Three qubits on a triangle with Heisenberg exchange, and one mode with transverse coupling

With Pauli matrices X, Y, Z and an untruncated oscillator a, in units of a's quantum,
H = 0.5(Z₁ + Z₂ + Z₃) − 0.25(X₁X₂ + Y₁Y₂ + Z₁Z₂ + X₁X₃ + Y₁Y₃ + Z₁Z₃ + X₂X₃ + Y₂Y₃ + Z₂Z₃) + a†a + 0.4(X₁ + X₂ + X₃)(a + a†).
Bound the ground energy E from below, by sums of squares and by constraints on the ground state's moments.

Bounds are rounded outwards (lower ones down, upper ones up). Gaps and percentages come from the printed numbers, unless stated otherwise.

H is real and commutes with Z₁Z₂Z₃(−1)^(a†a) and permutations of the qubits. A Ritz state with up to 12 quanta gives E ≤ −2.7032498, which is S ≈ 0.453 below the uncoupled level at −2.250. Dropping the square A†A with A = 0.4(X₁ + X₂ + X₃) + a leaves −0.48 + 0.5(Z₁ + Z₂ + Z₃) − 0.57(X₁X₂ + X₁X₃ + X₂X₃) − 0.25(Y₁Y₂ + Z₁Z₂ + Y₁Y₃ + Z₁Z₃ + Y₂Y₃ + Z₂Z₃), so E ≥ −2.9273, a gap of 0.49 S.

Any other squares A†A may be dropped too, if what remains acts on the qubits alone. Letting A combine a, a† and qubit operators of the same symmetry gives −2.7308, closing 88% of that gap. Further terms in A, the best pair first, with the runners-up in brackets:
(X₁X₂a + X₁X₃a + X₂X₃a) and (X₁X₂a† + X₁X₃a† + X₂X₃a†): −2.70388, 99.7% closed (in their place, the pair with (Z₁Z₂a + Z₁Z₃a + Z₂Z₃a) would reach about −2.71372 and that with Z₁Z₂Z₃a −2.72044).

Pruned and rounded, such a certificate is H = R + Σ Qᵢⱼvᵢ†vⱼ, with Q positive semidefinite and given by its lower triangle:
v = (X₁ + X₂ + X₃, i(Y₁ + Y₂ + Y₃), X₁Z₂ + Z₁X₂ + X₁Z₃ + Z₁X₃ + X₂Z₃ + Z₂X₃, X₁Y₂Y₃ + Y₁X₂Y₃ + Y₁Y₂X₃, a, a†),
Q = [0.189; −0.104, 0.084; 0.015, −0.022, 0.009; 0.006, −0.008, 0.003, 0.002; 0.32, −0.08, −0.026, −0.009, 0.915; 0.08, −0.08, 0.026, 0.009, 0, 0.085].
Expanding reproduces H's terms with oscillators, here up to adjoints and relabelling:
X₁a: 0.32 + 0.08 = 0.4
a†a: 0.915 + 0.085 = 1
iY₁a: 0.08 − 0.08 = 0
X₁Z₂a: −0.026 + 0.026 = 0
X₁Y₂Y₃a: −0.009 + 0.009 = 0
What remains is R = −0.964 + 0.232(Z₁ + Z₂ + Z₃) − 0.558(X₁X₂ + X₁X₃ + X₂X₃) − 0.448(Y₁Y₂ + Y₁Y₃ + Y₂Y₃) − 0.36(Z₁Z₂ + Z₁Z₃ + Z₂Z₃) − 0.072(X₁X₂Z₃ + X₁Z₂X₃ + Z₁X₂X₃) − 0.004(Y₁Y₂Z₃ + Y₁Z₂Y₃ + Z₁Y₂Y₃), whose lowest eigenvalue gives E ≥ −2.764. This short version closes 73% of the first gap.

Allowing every A that is linear in the oscillator is the same as minimizing ⟨H⟩ over moments of degree 2 with all ⟨A†A⟩ ≥ 0, and gives −2.703300. An eigenstate also has ⟨[H, O]⟩ = 0, which that optimum violates. Of the most violated cases, these four gain most, with shares from unrounded bounds:
[H, X₁Z₂a] = −0.4Z₂ − 0.4iX₁Y₂ − 0.4X₁Z₂X₃ − 0.5i(Y₁a − Y₂a) − X₁Z₂a + iY₁Z₂a − 0.5i(X₁X₂Y₃a − X₁Y₂X₃a + Y₁Z₂Z₃a − Z₁Z₂Y₃a) − 0.8i(X₁Y₂a² + X₁Y₂a†a) has the mean 6.3e-4. Imposed alone, it closes 1.5% of what is left.
[H, X₁X₂a²] = −0.8(X₁a + X₂a) − 0.8X₁X₂X₃a − 2X₁X₂a² + i(X₁Y₂a² + Y₁X₂a²) − 0.5i(X₁Y₂Z₃a² − X₁Z₂Y₃a² + Y₁X₂Z₃a² − Z₁X₂Y₃a²) has the mean −0.0021. Imposed alone, it closes 1.2% of what is left.
[H, X₁Z₂Z₃a] = −0.4Z₂Z₃ − 0.4i(X₁Y₂Z₃ + X₁Z₂Y₃) − 0.5i(Y₁Z₂a + Y₁Z₃a − Y₂Z₃a − Z₂Y₃a) − X₁Z₂Z₃a + iY₁Z₂Z₃a − 0.8i(X₁Y₂Z₃a² + X₁Y₂Z₃a†a + X₁Z₂Y₃a² + X₁Z₂Y₃a†a) has the mean −5.8e-4. Imposed alone, it closes under 1% of what is left.
[H, X₁Y₂Y₃a] = −0.4Y₂Y₃ + 0.4i(X₁Y₂Z₃ + X₁Z₂Y₃) + 0.5i(Z₁Y₂a + Z₁Y₃a − Y₂Z₃a − Z₂Y₃a) − i(X₁X₂Y₃a + X₁Y₂X₃a − Y₁Y₂Y₃a) − X₁Y₂Y₃a + 0.8i(X₁Y₂Z₃a² + X₁Y₂Z₃a†a + X₁Z₂Y₃a² + X₁Z₂Y₃a†a) has the mean 6.5e-4. Imposed alone, it closes under 1% of what is left.
A ground state has ⟨O†[H, O]⟩ ≥ 0 as well, since O cannot lower its energy. One case limits the fourth moment:
O = a²: ⟨0.8(X₁a†²a + X₂a†²a + X₃a†²a) + 2a†²a²⟩ ≤ 0.

In the table O runs over the products whose commutator fits the degree, and ⟨Oᵢ†[H, Oⱼ]⟩ is a positive matrix. A row keeps the bound from a subset of its constraints if that came out higher.
constraints | moments | lower bound | gap/S | time
degree 2: squares | 35 | −2.703300 | 1.1e-4 | 10 ms
and [H, O] | 35 | −2.703275 | 5.6e-5 | 10 ms
and O†[H, O] | 35 | −2.703275* | 5.6e-5 | 80 ms
degree 4: squares alone | 83 | −2.703300 | 1.1e-4 | 60 ms
and O†[H, O] for O = a² | 83 | −2.703264 | 3.1e-5 | 40 ms
and [H, O] | 83 | −2.7032533 | 7.7e-6 | 50 ms
and O†[H, O] | 83 | −2.7032533* | 7.7e-6 | 1 s
*Proved, but the solver was too inaccurate to tell whether these constraints give more.
Squares of degree 4 alone gain nothing, as their quartic terms cannot cancel. The solver's residuals are bounded with the ground state's ‖aᵏψ‖ ≤ 1.2ᵏ, which follows from taking those powers for O. Maximizing ⟨H⟩ under the last row's constraints gives E ≤ −2.70284 with no trial state.

With ⟨H⟩ held below the Ritz bound, the sixth row encloses these moments of the equal mixture of ground states:
moment | first row's optimum (uncertified) | proved
⟨Z₁⟩ | −0.685 | [−0.6850, −0.6849]
⟨X₁X₂⟩ | 0.527 | [0.5270, 0.5271]
⟨Y₁Y₂⟩ | −0.048 | [−0.0482, −0.0480]
⟨Z₁Z₂⟩ | 0.521 | [0.5210, 0.5211]
⟨X₁a⟩ | −0.677 | [−0.6767, −0.6766]
⟨a²⟩ | 0.812 | [0.8119, 0.8121]
⟨a†a⟩ | 0.699 | [0.6981, 0.6983]